Partition function of an Ising spin glass on a Möbius ladder of 4 rungs

Spins σ = ±1 on sites a to h have H = −ΣJσσ′ over 12 bonds.
J = 1: ae, ah, bf, cg, de, dh, ef, fg, gh
J = −1: ab, bc, cd
Bound ln Z at kT = 2.

Bounds are rounded outwards (lower ones down, upper ones up), and the gaps between them come from the printed numbers.

As a trial state, keep only the tree ah, bc, bf, de, dh, ef, gh. Correlations multiply along it, with t = tanh(1/2) = 0.4621, so the other bonds' J⟨σσ⟩ are: ab via hdef, −t⁵; ae via hd, t³; cd via bfe, t⁴; cg via bfedh, −t⁶; fg via edh, t⁴. Gibbs–Bogoliubov adds (t³ + 2t⁴ − t⁵ − t⁶)/T to 8 ln 2 + 7 ln cosh(1/2), so ln Z ≥ 6.465. Retuning the tree's correlations gives 6.499, with de moving most, to 0.64.

If a random tree contains each bond with probability ρ, then H is the mean of tree models with couplings J/ρ, and convexity bounds ln Z from above. With the two trees
ab, ae, bc, dh, ef, fg, gh
ab, ah, bf, cd, cg, de, ef
equally likely, ln Z ≤ 8 ln 2 + 2 ln cosh(1/2) + 5 ln cosh(1) ≤ 7.955. Over all 392 spanning trees, ρ is the effective resistance: 4/7 on ae, bf, cg, dh; 33/56 on ab, ah, bc, cd, de, ef, fg, gh. That gives 7.853.

Any n sites can hold Σρ ≤ n − 1, and within that limit the best ρ evens out |J|/ρ. The densest part is the whole graph, with Σ|J| = 12 for seven tree bonds. So ln Z ≤ 8 ln 2 + 7 ln cosh(6/7) ≤ 7.853, whatever the signs.

Splitting Z by the relative signs of some spins merges them into one, which feels the sum of their fields. Each line bounds one branch's ln Z with its own best ρ, after any constant ΣJσσ′/T among the merged spins.
a = f: field 2e + g + h; 7 ln 2 + ln cosh(1) + 4 ln cosh(7/8) + ln cosh(1/2) ≤ 6.7743
a = −f: field −2b − g + h; 7 ln 2 + ln cosh(1) + 4 ln cosh(7/8) + ln cosh(1/2) ≤ 6.7743
a = f = h: field d + 2e + 2g; 1/2 + 6 ln 2 + 4 ln cosh(1) + ln cosh(1/2) ≤ 6.5142
a = f = −h: field −d + 2e; −1/2 + 6 ln 2 + 2 ln cosh(1) + 3 ln cosh(1/2) ≤ 4.8868
a = −f = h: field −2b + d; 1/2 + 6 ln 2 + ln cosh(1) + 2 ln cosh(3/4) + 2 ln cosh(1/2) ≤ 5.8495
a = −f = −h: field −2b − d − 2g; −1/2 + 6 ln 2 + 4 ln cosh(1) + ln cosh(1/2) ≤ 5.5142
a = f = h = c: field −b + 2e + 3g; 1/2 + 5 ln 2 + ln cosh(3/2) + ln cosh(1) + 2 ln cosh(1/2) ≤ 5.496
a = f = h = −c: field b + 2d + 2e + g; 1/2 + 5 ln 2 + 2 ln cosh(5/4) + 2 ln cosh(1/2) ≤ 5.478
a = f = −h = c: field −b − 2d + 2e + g; −1/2 + 5 ln 2 + 2 ln cosh(5/4) + 2 ln cosh(1/2) ≤ 4.478
a = f = −h = −c: field b + 2e − g; −1/2 + 5 ln 2 + ln cosh(1) + 3 ln cosh(1/2) ≤ 3.760
a = −f = h = c: field −3b + g; 1/2 + 5 ln 2 + ln cosh(3/2) + 2 ln cosh(1/2) ≤ 5.062
a = −f = h = −c: field −b + 2d − g; 1/2 + 5 ln 2 + ln cosh(1) + 3 ln cosh(1/2) ≤ 4.760
a = −f = −h = c: field −3b − 2d − g; −1/2 + 5 ln 2 + ln cosh(3/2) + ln cosh(1) + 2 ln cosh(1/2) ≤ 4.496
a = −f = −h = −c: field −b − 3g; −1/2 + 5 ln 2 + ln cosh(3/2) + 2 ln cosh(1/2) ≤ 4.062
The table sums Z over these branches and those of further splits, giving each its own retuned tree for the lower bound. The spins are picked greedily for the upper bound, in an untimed search. Gaps are relative to ln Z − 8 ln 2, which by enumeration is 1.348.
spins merged | ln Z ≥ | ln Z ≤ | gap | time
af | 6.704 | 7.468 | 57% | 0.06 s
afh | 6.793 | 7.246 | 34% | 0.08 s
afhc | 6.889 | 6.944 | 4.1% | 0.04 s
afhcd | 6.893 | 6.894 | 0.074% | 0.02 s

Of four rings of 4 bonds, abfe, bcgf and cdhg are frustrated; of eight rings of 5 bonds, abcde, abcdh, abfgh and cdefg are frustrated. Enumeration gives the levels −8 (×4), −6 (×16), −4 (×32), −2 (×48), … and ln Z = 6.893. Bethe's choice ρ = 1 gives 6.987, which the bounds already show to be too high. At other temperatures, without branching, ln Z is bounded as follows.
T | tree ≥ | exact | reweighted ≤
8 | 5.60 | 5.64 | 5.71
4 | 5.76 | 5.91 | 6.17
1 | 9.58 | 9.93 | 12.92
1/2 | 17.40 | 17.46 | 24.71